Ising model on the fcc lattice, with J₁, J₃, J₅ and h

The infinite fcc lattice consists of the integer points (x, y, z) with x + y + z even, with metric R² = x² + y² + z². Each site has a spin σ = ±1, and H = Σ J σᵢσⱼ − Σ h σᵢ, counting each pair once, with couplings labelled by symmetry class.

class | R² | example | pairs per site
1 | 2 | (0,0,0) to (1,1,0) | 6
3 | 6 | (0,0,0) to (2,1,1) | 12
5 | 10 | (0,0,0) to (3,1,0) | 12

Bound the ground-state energy per site, E₀, for (J₁, J₃, J₅, h) = (5, −1, 1, 39), (−4, 1, 3, 42), (−4, 1, −1, 1), (10, −1, −1, 11) and (−6, 1, 2, 26).

With spatial averages M = ⟨σ⟩ and C = ⟨σᵢσⱼ⟩, the energy per site is E = 6J₁C₁ + 12J₃C₃ + 12J₅C₅ − hM. An inequality that holds in every state of a small cluster can be averaged over all the cluster's symmetry images. That makes it a linear constraint on these moments in any configuration, periodic or not. Below, a, b, c, … are the values on a cluster's sites, in order, and brackets give the classes of their pairs. Each step adds a constraint that the last optimum violates, and minimizes E again. The steps were picked from a wider search, with the final certificate known.

For (5, −1, 1, 39), E = −39M + 30C₁ − 12C₃ + 12C₅. Term by term, E ≥ −93 at the moments (M, C₁, C₃, C₅) = (1, −1, 1, −1).
On the pair a (0,0,0), b (1,1,0) [in class 1], L₁ = ⟨(1−a)(1−b)⟩ = 1 − 2M + C₁ ≥ 0. It was −2 at the last optimum; now linear programming gives E ≥ −54 at (0, −1, 1, −1).
On the triangle a (0,0,0), b (3,1,0), c (1,2,1) [ac, bc in class 3; ab in 5], ⟨(a+b−c)²⟩ = 3 − 4C₃ + 2C₅ ≥ 1, as the sum is odd, so L₂ = 1 − 2C₃ + C₅ ≥ 0. It was −2; now E ≥ −42 at (0, −1, 0, −1).
On (0,0,0), (1,1,0), (1,0,1) [all pairs in class 1], (a+b+c)² ≥ 1 gives L₃ = 1 + 3C₁ ≥ 0. It was −2; now E ≥ −35 at (1/3, −1/3, 0, −1).
On (0,0,0), (3,1,0) [in class 5], L₄ = ⟨(1−a)(1−b)⟩ = 1 − 2M + C₅ ≥ 0. It was −2/3; now E ≥ −31 at (1/3, −1/3, 1/3, −1/3).
On the regular tetrahedron a (0,0,0), b (1,1,0), c (1,0,1), d (0,1,1) [all pairs in class 1], ⟨(a+b+c+d−1)²⟩ = 5 − 8M + 12C₁ ≥ 1, so L₅ = 1 − 2M + 3C₁ ≥ 0. It was −2/3; now E ≥ −51/2 at (1/2, 0, 1/2, 0).
On the tetrahedron a (0,−1,−1), b (2,0,0), c (1,1,0), d (1,0,1) [bc, bd, cd in 1; ab, ac, ad in 3], ⟨(b+c+d−a−1)²⟩ = 5 − 4M + 6C₁ − 6C₃ ≥ 1, so L₆ = 2 − 2M + 3C₁ − 3C₃ ≥ 0. It was −1/2; now E ≥ −73/3 at (1/3, −1/9, 1/3, −1/3).
On the tetrahedron a (0,0,0), b (3,1,0), c (3,0,1), d (0,1,1) [ad, bc in 1; ab, ac, bd, cd in 5], ⟨(a+b+c+d−1)²⟩ = 5 − 8M + 4C₁ + 8C₅ ≥ 1, so L₇ = 1 − 2M + C₁ + 2C₅ ≥ 0. It was −4/9; now E ≥ −47/2 at (1/2, 0, 1/3, 0).
The certificate is E + 47/2 = (33/4)L₄ + (43/8)L₅ + 4L₆ + (15/8)L₇, in which no term is negative. From above, a search of periodic cells suggests σ = −1 only where 2x + z ≡ 0 mod 4 (4-site cell, D0₂₂ order). Per cell 12 of 24, 16 of 48 and 24 of 48 pairs are antiparallel, which matches the optimum, so E₀ = −47/2.
Relative to the ordering energy (a uniformly random configuration’s energy minus this one’s), 47/2, the gap went 296%, 130%, 79%, 49%, 32%, 8.5%, 3.5%, 0, and dropping one constraint reopens it to 3.5% (L₅), 8.5% (L₆) or 3.5% (L₇). Dropping just L₄ costs nothing. As C₃ = 1/3 + (1/3)L₅ − (1/3)L₆, any configuration within ε of E₀ has 1/3 − (1/12)ε ≤ C₃ ≤ 1/3 + (8/129)ε.

For (−4, 1, 3, 42), E = −42M − 24C₁ + 12C₃ + 36C₅. With L₁ to L₇, E ≥ −72 at (0, 1, −1, −1).
On (0,0,0), (1,1,0), (−1,0,1) [ab, ac in 1; bc in 3], (b+c−a)² ≥ 1 gives L₈ = 1 − 2C₁ + C₃ ≥ 0. It was −2; now E ≥ −42 at (1/5, 3/5, 1/5, −3/5).
On (0,0,0), (3,1,0), (1,0,1) [ac in 1; bc in 3; ab in 5], (a+b−c)² ≥ 1 gives L₉ = 1 − C₁ − C₃ + C₅ ≥ 0. It was −2/5; now E ≥ −81/2 at (1/4, 1/2, 0, −1/2).
On a (0,0,0), b (1,1,0), c (3,1,0), d (0,2,0) [ab, bd in 1; ad, bc in a further class 2, with R² = 4; ac, cd in 5], ⟨(a−b+c+d−1)²⟩ = 5 − 4M − 4C₁ + 4C₅ ≥ 1, so L₁₀ = 1 − M − C₁ + C₅ ≥ 0. It was −1/4; now E ≥ −38 at (1/3, 1/3, −1/3, −1/3).
On the tetrahedron a (1,−1,0), b (0,2,0), c (−1,0,1), d (2,1,1) [ac, ad, bc, bd in 3; ab, cd in 5], ⟨(a+b+c+d−1)²⟩ = 5 − 8M + 8C₃ + 4C₅ ≥ 1, so L₁₁ = 1 − 2M + 2C₃ + C₅ ≥ 0. It was −2/3; now E ≥ −34 at (1/3, 1/3, 0, −1/3).
The certificate is E + 34 = 2L₇ + 26L₁₀ + 6L₁₁. Take σ = −1 only where x + y − z ≡ 0 mod 3 (3-site cell). Per cell 6 of 18, 18 of 36 and 24 of 36 pairs are antiparallel, which matches the optimum, so E₀ = −34.
Relative to the ordering energy, 34, the gap went 112%, 24%, 19%, 12%, 0, and dropping one constraint reopens it to 5.9% (L₇), 19% (L₁₀) or 12% (L₁₁). For general couplings the multipliers are h − 6J₃ − 12J₅ on L₄, (6J₁ + 24J₅ − h)/3 on L₇, (24J₅ − 12J₁ − h)/3 on L₁₀ and 6J₃ on L₁₁. Varying h alone, the proof holds for 42 ≤ h ≤ 48.

For (−4, 1, −1, 1), E = −M − 24C₁ + 12C₃ − 12C₅. With L₁ to L₁₁, E ≥ −25 at (1, 1, 1, 1).
The certificate is E + 25 = 12L₈ + (1 − M) + 12(1 − C₅). Take σ = +1 everywhere. Per cell 0 of 6, 0 of 12 and 0 of 12 pairs are antiparallel, which matches the optimum, so E₀ = −25.
Relative to the ordering energy, 25, dropping one constraint reopens the gap to 92% (L₈). For general couplings the multipliers are 12J₃ on L₈, h on (1 − M), −6J₁ − 24J₃ on (1 − C₁) and −12J₅ on (1 − C₅). Varying h alone, the proof holds for h ≥ 0.

For (10, −1, −1, 11), E = −11M + 60C₁ − 12C₃ − 12C₅. With L₁ to L₁₁, E ≥ −36 at (0, −1/3, 1/3, 1).
On (0,0,0), (3,1,0), (0,1,1) [ac in 1; ab, bc in 5], (a−b+c)² ≥ 1 gives L₁₂ = 1 + C₁ − 2C₅ ≥ 0. It was −4/3; now E ≥ −28 at (0, −1/3, 1/3, 1/3).
On a (0,1,−1), b (−2,0,0), c (0,0,0), d (1,1,0), e (0,1,1) [ac, ad, cd, ce, de in 1; ae, bc in 2; ab, be in 3; bd in 5], ⟨(a−b+c+d+e)²⟩ = 5 + 10C₁ − 4C₃ − 2C₅ ≥ 1, so L₁₃ = 2 + 5C₁ − 2C₃ − C₅ ≥ 0. It was −2/3; now E ≥ −24 at (0, −1/3, 0, 1/3).
On a (0,1,−1), b (0,0,0), c (2,0,0), d (−1,1,0), e (1,1,0), f (0,2,0), g (1,0,1), k (0,1,1), l (2,1,1), add these lines, whose means follow the arrows:
  −(a + b + d + e + f + k) → −6M
  3(ce + cg + cl + eg + el + gl) + ab + ad + ae + af + bd + be + bk + df + dk + ef + ek + fk → 30C₁
  −3dg → −3C₃
  −3(cd + dl) → −6C₅
  ak + bf − 2de → 0, in class 2
Over 2⁹ states the least sum is −9, so L₁₄ = 3 − 2M + 10C₁ − C₃ − 2C₅ ≥ 0. It was −1; now E ≥ −143/7 at (1/7, −1/7, 3/7, 3/7).
On a (0,1,−1), b (2,1,−1), c (1,−1,0), d (0,0,0), e (2,0,0), f (0,2,0), g (2,2,0), k (1,0,1), l (0,1,1), m (2,1,1), o (1,1,2) [ad, af, be, bg, cd, ce, ck, dk, dl, ek, em, fl, gm, kl, km, ko, lo, mo in 1; ab, al, bm, de, df, eg, fg, lm in 2; ac, ae, ag, ak, bc, bd, bf, bk, cl, cm, dm, do, el, eo, fk, fm, fo, gk, gl, go in 3; am, bl, co, dg, ef in a further class 4, with R² = 8; ao, bo, cf, cg in 5], ⟨(2c+d+e+4k+l+m+2o−a−b−f−g−1)²⟩ = 33 − 16M + 80C₁ − 32C₃ − 16C₅ ≥ 1, so L₁₅ = 2 − M + 5C₁ − 2C₃ − C₅ ≥ 0. It was −1/7; now E ≥ −20 at (0, −1/3, 1/3, −1/3).
The certificate is E + 20 = L₁₃ + 4L₁₄ + 3L₁₅. Take σ = −1 only where 2x + z ≡ 0, 1 mod 4 (4-site cell, chalcopyrite-like order). Per cell 16 of 24, 16 of 48 and 32 of 48 pairs are antiparallel, which matches the optimum, so E₀ = −20.
Relative to the ordering energy, 20, the gap went 80%, 40%, 20%, 2.1%, 0, and dropping one constraint reopens it to 3.3% (L₁₃), 20% (L₁₄) or 2.1% (L₁₅). The simpler choice of σ = −1 only where x − z ≡ 0 mod 3 (3-site cell) has moments (1/3, −1/9, 1/3, 1/9), so the certificate's nonzero terms are L₁₃ = 2/3, L₁₄ = 2/3 and L₁₅ = 1/3, and it lies 2/3 + 4·(2/3) + 3·(1/3) = 13/3 above the lower bound.

For (−6, 1, 2, 26), E = −26M − 36C₁ + 12C₃ + 24C₅. With L₁ to L₁₅, E ≥ −94/3 at (−1/3, 1/3, −1/3, −1).
On the sites of L₁₂, (a+b+c)² ≥ 1 gives L₁₆ = 1 + C₁ + 2C₅ ≥ 0. It was −2/3; now E ≥ −406/13 at (−1/13, 5/13, −3/13, −9/13).
On a (1,0,−1), b (0,1,−1), c (2,1,−1), d (1,−1,0), e (1,1,0), f (0,2,0), g (2,2,0), k (0,−1,1), l (2,−1,1), m (1,0,1), o (1,2,1), p (0,0,2), r (2,0,2), s (1,1,2), add:
  4(e + m) − 2(a + b + c + d + f + g + k + l + o + p + r + s) → −16M
  bf + cg + kp + lr − (ae + dm + eo + ms) − 4(be + ce + ef + eg + km + lm + mp + mr) − 6em → −38C₁
  af + ag + ak + al + bd + bg + bm + bo + cd + cf + cm + co + dp + dr + ek + el + ep + er + fm + fs + gm + gs + kr + ks + lp + ls + op + or → 28C₃
  ap + ar + as + bs + cs + df + dg + do + ko + lo → 10C₅
  2(bc + fg + kl + pr) − 2(am + de + es + mo) → 0, in class 2
Over 2¹⁴ states the least sum is −24, so L₁₇ = 12 − 8M − 19C₁ + 14C₃ + 5C₅ ≥ 0. It was −18/13; now E ≥ −1834/61 at (−7/61, 25/61, −7/61, −43/61).
On the sites of L₁₀, ⟨(a−b+c+d+1)²⟩ = 5 + 4M − 4C₁ + 4C₅ ≥ 1, so L₁₈ = 1 + M − C₁ + C₅ ≥ 0. It was −14/61; now E ≥ −30 at (0, 1/2, 0, −1/2).
The certificate is E + 30 = (136/7)L₁₀ + (6/7)L₁₇ + (2/7)L₁₈. Take σ = −1 only where x + y − z ≡ 0, 2 mod 8 (4-site cell). Per cell 6 of 24, 24 of 48 and 36 of 48 pairs are antiparallel, which matches the optimum, so E₀ = −30.
Relative to the ordering energy, 30, the gap went 4.4%, 4.1%, 0.22%, 0, and dropping one constraint reopens it to 12% (L₁₀), 4.0% (L₁₇) or 0.22% (L₁₈). The simpler choice of σ = −1 only where x + y − z ≡ 0 mod 3 (3-site cell) has moments (1/3, 1/3, 0, −1/3), so the certificate's nonzero terms are L₁₇ = 4/3 and L₁₈ = 2/3, and it lies (6/7)·(4/3) + (2/7)·(2/3) = 4/3 above the lower bound.

The searches whose results were kept took 3 s.